Boundary terms in a cluster bound for the infinite-U Hubbard model on a chain with four-rings, hexagons and five sites per cell at n = 9/10

Spin-½ electrons move on an infinite one-dimensional lattice with sites A, B, C, D and E in each cell, and the operators c are projected so that no site is doubly occupied. Each cell's bonds, with the far end's cell offset in brackets, are of four types:
  α: A–C, B–D
  β: A–D, B–C
  γ: C–E, D–E
  δ: C–A(1), D–B(1)
Coordination numbers are 3 for A and B, 4 for C and D, and 2 for E.

  H = −Σ_bonds t T_ij,

with T_ij = Σ_σ (c†_iσ c_jσ + h.c.) and n_i = n_i↑ + n_i↓. Here t = 1. There are n = 9/10 electrons per site, or 9/2 per cell, and e is the ground-state energy per site.

Take the cluster A0 B0 C0 D0 E0 A1, with sites numbered 1 to 6 in that order. Sites are named by position, so B1 is site B of cell 1. Which equalities between the means of equivalent operators raise its lower bound on e most, starting from equal weights?

Bounds are rounded outwards (lower ones down, upper ones up), and a tiny safety margin can shift even round values. Gaps and percentages come from the printed numbers.

Averaging a ground state over the lattice's symmetries keeps its energy and gives equivalent terms equal means. The equivalent sites are A ~ B and C ~ D. So if a cluster operator h has the same total coefficient, for each type of term, as one cell of H − μ Σ n_i, then 5e − 4.5μ = ⟨h⟩, which is at least the lowest level λ of h over all sectors of particle number and Sᶻ. Each bound has its own best μ, and a cluster's means refer to a mixture of the lowest states of h with the right density. The cluster has the bonds α 13 24, β 14 23, γ 35 45, δ 36. Equal weights give
  h = −(T_13 + T_14 + T_23 + T_24 + T_35 + T_45) − 2 T_36 − μ[(2/3)(n_1 + n_2 + n_6) + (n_3 + n_4 + n_5)],
and e ≥ −0.3465 at μ ≈ 3.46. The largest sector has 90 states. Some of the means that should agree are (uncertified)
  T_13 0.260, T_24 0.130;
  T_14 0.130, T_23 0.260;
  T_35 0.173, T_45 0.087;
  n_1 0.916, n_2 0.916, n_6 0.850;
  n_3 0.800, n_4 0.950.

Upper bounds come from trial states. Uncorrelated sites, filled at random, have energy 0. A Fermi sea with one fixed spin direction on each site (a net spin of 0.45 per site) gives e ≤ −0.3083. Matrix-product states of bond dimension 16 and 100 give e ≤ −0.3082 and −0.3083, the last with Sᶻ = 9/4 per cell. A gap is the distance from a lower bound to −0.3083, relative to the energy 0.3083 gained over the uncorrelated sites.

If operators F and G are equivalent in the lattice, a multiple of F − G may be added to h, and the best one forces ⟨F⟩ = ⟨G⟩. We write S_i for the spin at i. For the five types of operator whose means disagree most, among simple ones on up to three orbitals, imposing just the most violated relation gives
  n_4 − n_3, with mean 0.150: e ≥ −0.3317;
  n_4 n_5 − n_3 n_5, with mean 0.150: e ≥ −0.3317;
  n_2 n_4 − n_1 n_3, with mean 0.150: e ≥ −0.3392;
  n_1 n_4 − n_2 n_3, with mean 0.150: e ≥ −0.3392;
  n_2 n_4 n_5 − n_1 n_3 n_5, with mean 0.150: e ≥ −0.3392.
Each step below makes such trials and keeps the best, reoptimizing all coefficients. An arrow is a translation, and ~ another symmetry.
step | F | G | their sites | ⟨F⟩, ⟨G⟩ before | both after | lower bound | its rise as a share of the starting gap
1 | n_4 | n_3 | D0 ~ C0 | 0.950, 0.800 | 0.875 | −0.3317 | 39%
2 | n_3 S_1·S_4 | n_4 S_2·S_3 | C0 A0 D0 ~ D0 B0 C0 | 0.043, 0.011 | 0.027 | −0.3317 | 0%
3 | n_3 S_4·S_5 | n_4 S_3·S_5 | C0 D0 E0 ~ D0 C0 E0 | 0.059, 0.023 | 0.041 | −0.3317 | 0%
4 | n_3 S_2·S_4 | n_4 S_1·S_3 | C0 B0 D0 ~ D0 A0 C0 | 0.045, 0.009 | 0.027 | −0.3317 | 0%

Steps 2, 3 and 4 bring in operators that h did not contain. Rounded to three decimals, which removes steps 2, 3 and 4, the final certificate, at μ = 3.317, adds to h
  0.905(n_4 − n_3).
With 0, 1, 2, … electrons the lowest levels are about 0.00, −6.27, −10.63, −13.29, −15.41, −16.585, −16.585. The proved minimum gives e ≥ [−16.5851 + 3.317 × 4.5]/5 ≥ −0.3318. A separate certificate, not shown, has less rounded coefficients, and its own minimum over all particle numbers gives −0.3317.

Optimizing the weights of H's terms imposes 6 relations and gives −0.3317. Whole families, with S_ij = ½ c†_i σ c_j + h.c. (σ being the Pauli matrices), add next to nothing to that. The trials were of T_ij, n_i n_j, S_i·S_j, n_k T_ij, S_k·S_ij, n_k n_i n_j and n_k S_i·S_j, alone and in combination.

The gap 0.0234 of the best bound splits among the terms of H by the difference of their uncertified means:
term | coefficient per site | mean in the bound | in the best trial state | part of the gap
T_ij on α bonds | −0.4 | 0.226 | 0.213 | 0.005
T_ij on β bonds | −0.4 | 0.226 | 0.213 | 0.005
T_ij on γ bonds | −0.4 | 0.151 | 0.163 | −0.005
T_ij on δ bonds | −0.4 | 0.226 | 0.182 | 0.018

Result: −0.3317 ≤ e ≤ −0.3083, a gap of 7.6%. The lower bound comes from the separate certificate for step 4.